Exactly solvable pieces for the spin-1 Heisenberg model on a 1/5-depleted face-centred cubic lattice, J = (1, 1, 2/3, 1)

Spins 1 sit on an infinite face-centred cubic lattice with 1/5 of its sites removed. Its 3D cell has four sites (A1 to A4), and A2(0,−1,0) is A2 shifted by (0,−1,0) cells. Each cell's 18 bonds form four symmetry classes:
class 1, J₁ = 1: A1–A4, A2–A3 (making dimers)
class 2, J₂ = 1: A1–A2(0,−1,0), A1–A3(0,0,−1), A2–A4(−1,0,−1), A3–A4(−1,−1,0) (making squares)
class 3, J₃ = 2/3: A1–A2, A1–A2(1,0,0), A1–A3, A1–A3(1,0,0), A2–A4, A2–A4(−1,0,0), A3–A4, A3–A4(−1,0,0) (making one-dimensional strands)
class 4, J₄ = 1: A1–A4(0,0,−1), A1–A4(−1,0,−1), A2–A3(0,1,0), A2–A3(1,1,0) (making chains)
H = Σ J Sᵢ·Sⱼ counts each bond once, with ħ = 1. Bound the ground-state energy per site, e.

Decimal bounds are rounded outwards (lower ones down, upper ones up). Gaps and percentages come from the printed numbers.

Let cₖ be the mean of ⟨S·S⟩ over class k. The classes have 1/2, 1, 2 and 1 bonds per site, so e = (1/2)c₁ + c₂ + (4/3)c₃ + c₄. An operator inequality on a small piece, averaged over its symmetry copies, constrains c₁, c₂, c₃ and c₄ in any state. Minimizing e under such constraints gives a lower bound. A piece's sites are numbered as listed, and a sum of spins shares its letter with its quantum number.

Single bonds allow −2 ≤ c₁, c₂, c₃, c₄ ≤ 1, so e ≥ −23/3, with the optimum c = (−2, −2, −2, −2).

Stars.
(a) On the five-arm star {A1, A4, A2(0,−1,0), A3(0,0,−1), A4(0,0,−1), A4(−1,0,−1)}, K = S₂+…+S₆ and T = S₁+K give S₁·K = (1/2)T(T+1) − (1/2)K(K+1) − 1, with minimum −6 at (K, T) = (5, 4) (next −5 at (4, 3), then −4 at (3, 2)). Its bonds 1–2 (class 1), 1–3, 1–4 (class 2) and 1–5, 1–6 (class 4) give c₁ + 2c₂ + 2c₄ ≥ −6, which the last optimum's −10 violates.
(b) On the nine-arm star {A1, A2, A3, A4, A2(1,0,0), A2(0,−1,0), A3(1,0,0), A3(0,0,−1), A4(0,0,−1), A4(−1,0,−1)}, K = S₂+…+S₁₀ and T = S₁+K give S₁·K = (1/2)T(T+1) − (1/2)K(K+1) − 1, with minimum −10 at (K, T) = (9, 8) (next −9 at (8, 7), then −8 at (7, 6)). Its bonds 1–4 (class 1), 1–6, 1–8 (class 2), 1–2, 1–3, 1–5, 1–7 (class 3) and 1–9, 1–10 (class 4) give c₁ + 2c₂ + 4c₃ + 2c₄ ≥ −10, which the last optimum's −18 violates.
By (a) and (b), e = (1/6)(c₁ + 2c₂ + 2c₄) + (1/3)(c₁ + 2c₂ + 4c₃ + 2c₄) ≥ −1 − 10/3 = −13/3, now at c = (−1, −1, −1, −3/2).

Simplices.
(c) On the triangle {A1, A3, A2(0,−1,0)}, T = S₁+S₂+S₃ gives S₁·S₂ + S₁·S₃ + S₂·S₃ = (1/2)T(T+1) − 3, with minimum −3 at T = 0 (next −2 at 1, then 0 at 2). Its bonds 1–3 (class 2), 1–2 (class 3) and 2–3 (class 4) give c₂ + c₃ + c₄ ≥ −3, which the last optimum's −7/2 violates.
(d) On the tetrahedron {A1, A2, A3, A4}, T = S₁+S₂+S₃+S₄ gives S₁·S₂ + S₁·S₃ + S₁·S₄ + S₂·S₃ + S₂·S₄ + S₃·S₄ = (1/2)T(T+1) − 4, with minimum −4 at T = 0 (next −3 at 1, then −1 at 2). Its bonds 1–4, 2–3 (class 1) and 1–2, 1–3, 2–4, 3–4 (class 3) give 2c₁ + 4c₃ ≥ −4, which the last optimum's −6 violates.
By (a), (c) and (d), e = (1/6)(c₁ + 2c₂ + 2c₄) + (2/3)(c₂ + c₃ + c₄) + (1/6)(2c₁ + 4c₃) ≥ −1 − 2 − 2/3 = −11/3, now at c = (−1, −1, −1/2, −3/2).

Complete multipartite pieces gain nothing, as c = (−1, −1, −1/2, −3/2) still satisfies all 9 inequalities kept for these pieces, which aren't listed here.

Pieces with weighted inner bonds.
(e) On the bow tie {A1, A3, A2(0,−1,0), A3(0,0,−1), A4(0,0,−1)}, K = S₂+S₃, L = S₄+S₅, M = K+L and T = S₁+M give 2S₁·M + S₄·S₅ + S₂·S₃ = T(T+1) − M(M+1) + (1/2)L(L+1) + (1/2)K(K+1) − 6, with minimum −8 at (K, L, M, T) = (1, 1, 2, 1), (1, 2, 3, 2) and (2, 2, 4, 3) (next −7 at (0, 1, 1, 0) and (0, 2, 2, 1)), up to swapping like groups of sites. Its bonds 1–3, 1–4 (class 2), 1–2, 4–5 (class 3) and 1–5, 2–3 (class 4), counted with their weights, give 4c₂ + 3c₃ + 3c₄ ≥ −8, which the last optimum's −10 violates.
(f) On the 5-site piece {A1, A4, A3(0,0,−1), A4(0,0,−1), A4(−1,0,−1)}, K = S₄+S₅, L = S₃+K, M = S₂+L and T = S₁+M give 3S₁·M + S₃·K = (3/2)T(T+1) − (3/2)M(M+1) + (1/2)L(L+1) − (1/2)K(K+1) − 4, with minimum −13 at (K, L, M, T) = (2, 2, 3, 2) and (2, 3, 4, 3) (next −12 at (2, 1, 2, 1)). Its bonds 1–2 (class 1), 1–3 (class 2), 3–4, 3–5 (class 3) and 1–4, 1–5 (class 4), counted with their weights, give 3c₁ + 3c₂ + 2c₃ + 6c₄ ≥ −13, which the last optimum's −16 violates.
(g) On the 5-site piece {A1, A2, A4(−1,0,−1), A3, A4}, K = S₁+S₂, L = S₄+S₅, M = S₃+L and T = K+M give 3K·M + 4S₄·S₅ + 4S₁·S₂ = (3/2)T(T+1) − (3/2)M(M+1) + 2L(L+1) + (1/2)K(K+1) − 16, with minimum −18 at (K, L, M, T) = (1, 0, 1, 0) and (2, 1, 2, 0) (next −17 at (1, 1, 2, 1)). Its bonds 1–5, 2–4 (class 1), 2–3 (class 2), 1–2, 1–4, 2–5, 4–5 (class 3) and 1–3 (class 4), counted with their weights, give 6c₁ + 3c₂ + 14c₃ + 3c₄ ≥ −18, which the last optimum's −41/2 violates.
(h) On the 6-site piece {A1, A4, A2(0,−1,0), A3(0,0,−1), A4(0,0,−1), A4(−1,0,−1)}, K = S₅+S₆, L = S₄+K, M = S₂+S₃+L and T = S₁+M give 3S₁·M + S₄·K = (3/2)T(T+1) − (3/2)M(M+1) + (1/2)L(L+1) − (1/2)K(K+1) − 4, with minimum −16 at (K, L, M, T) = (2, 2, 4, 3) and (2, 3, 5, 4) (next −15 at (2, 1, 3, 2)). Its bonds 1–2 (class 1), 1–3, 1–4 (class 2), 4–5, 4–6 (class 3) and 1–5, 1–6 (class 4), counted with their weights, give 3c₁ + 6c₂ + 2c₃ + 6c₄ ≥ −16, which the last optimum's −19 violates.
By (e), (f), (g) and (h), e = (3/19)(4c₂ + 3c₃ + 3c₄) + (1/19)(3c₁ + 3c₂ + 2c₃ + 6c₄) + (1/19)(6c₁ + 3c₂ + 14c₃ + 3c₄) + (1/114)(3c₁ + 6c₂ + 2c₃ + 6c₄) ≥ −24/19 − 13/19 − 18/19 − 8/57 = −173/57, now at c = (−22/19, −1, −7/19, −55/57).

Trial states give upper bounds.
Point the spins in a plane, with A1 at 0°, A2 at 0°, A3 at 150°, A4 at 150°, and turn them by 0°, 105° and 330° per cell along the three axes. Then c₁ = cos 150°, c₂ = (1/2)cos 105° + (1/2)cos 180°, c₃ = (1/2)cos 0° + (1/2)cos 150° and c₄ = (1/2)cos 105° + (1/2)cos 180°, so e ≤ −1.6025.
Put A3 and A4 down and A1 and A2 up in every cell. Then 2 of 2, 2 of 4, 4 of 8 and 4 of 4 bonds are antiparallel, so c = (−1, 0, 0, −1) and e ≤ −3/2 = −1.5.
On each antiparallel bond of class 1, 2 or 4, with i up and j down, now apply exp(−2iθ SˣᵢSʸⱼ), and write s = sin θ, u = cos θ. These gates commute, and a partner of spin S shortens a site's mean spin by u^(2S). Summing 2S over a site's partners gives m = 8. With g = uᵐ⁻¹, a gated bond's ⟨S·S⟩ is multiplied by gᵢgⱼ + s(gᵢ + gⱼ), and any other's by u^(2S) for each partner that its ends don't share:
  c₁ = −u¹⁴ − 2su⁷
  c₂ = −(1/2)u¹⁴ + (1/2)u¹⁶ − su⁷
  c₃ = (1/2)u¹² − (1/2)u¹⁶
  c₄ = −u¹⁴ − 2su⁷
At s = 0.16, c ≈ (−1.12622, −0.15679, 0.02163, −1.12622) and e ≤ −1.8172.
Or isolate the square {A1, A4(−1,−1,−1), A2(0,−1,0), A3(0,0,−1)}, repeated in every cell. Rotation-averaged ground states make all other bonds vanish. On {A1, A4(−1,−1,−1), A2(0,−1,0), A3(0,0,−1)}, K = S₁+S₂, L = S₃+S₄ and T = K+L give K·L = (1/2)T(T+1) − (1/2)L(L+1) − (1/2)K(K+1), with minimum −6 at (K, L, T) = (2, 2, 0). So e ≤ (−6)/4 = −3/2 = −1.5.

Each row keeps the pieces above it, except in the last column. Gaps run from the exact fractions above to the −1.8172 of the gated state, relative to its magnitude.
pieces added | inequalities kept for these pieces (the strongest for each left side) | e ≥ | gap | e ≥ from these and single bonds
single bonds | 8 | −7.6667 | 322% | −7.6667
stars | 40 | −4.3334 | 138% | −4.3334
simplices | 2 | −3.6667 | 102% | −4.0000
complete multipartite pieces | 9 | −3.6667 | 102% | −5.1667
pieces with weighted inner bonds | 428 | −3.0351 | 67% | −3.0351
The last column also rests on:
  4c₂ ≥ −6, from equal weights on the square {A1, A4(−1,−1,−1), A2(0,−1,0), A3(0,0,−1)} (opposite corners first)
  c₁ + c₂ + 2c₃ + 2c₄ ≥ −8, from equal weights on the complete bipartite graph of 2 + 3 sites {A1, A2(0,0,−1), A3(0,0,−1), A4(0,0,−1), A4(−1,0,−1)}
  8c₃ ≥ −10, from equal weights on the complete bipartite graph of 2 + 4 sites {A1, A4, A2, A3, A2(1,0,0), A3(1,0,0)}
  for simplices, e = (1/3)c₁ + (c₂ + c₃ + c₄) + (1/12)(2c₁ + 4c₃) ≥ −2/3 − 3 − 1/3 = −4
  for complete multipartite pieces, e = (1/8)(4c₂) + (1/2)(c₁ + c₂ + 2c₃ + 2c₄) + (1/24)(8c₃) ≥ −3/4 − 4 − 5/12 = −31/6
Of the inequalities kept in all rows together, 468 aren't printed above, as no bound in the table needs them.

So −3.0351 ≤ e ≤ −1.8172. The gated state leaves slack 4.0591 in (e), 2.4369 in (f), 7.6965 in (g) and 4.9665 in (h). Multiplied by 3/19, 1/19, 1/19 and 1/114, that is 52.6%, 10.5%, 33.3% and 3.6% of the gap of 1.2179. With e ≤ −1.8172, single bonds and the lettered inequalities force −1.500 ≤ c₃ ≤ 0.850.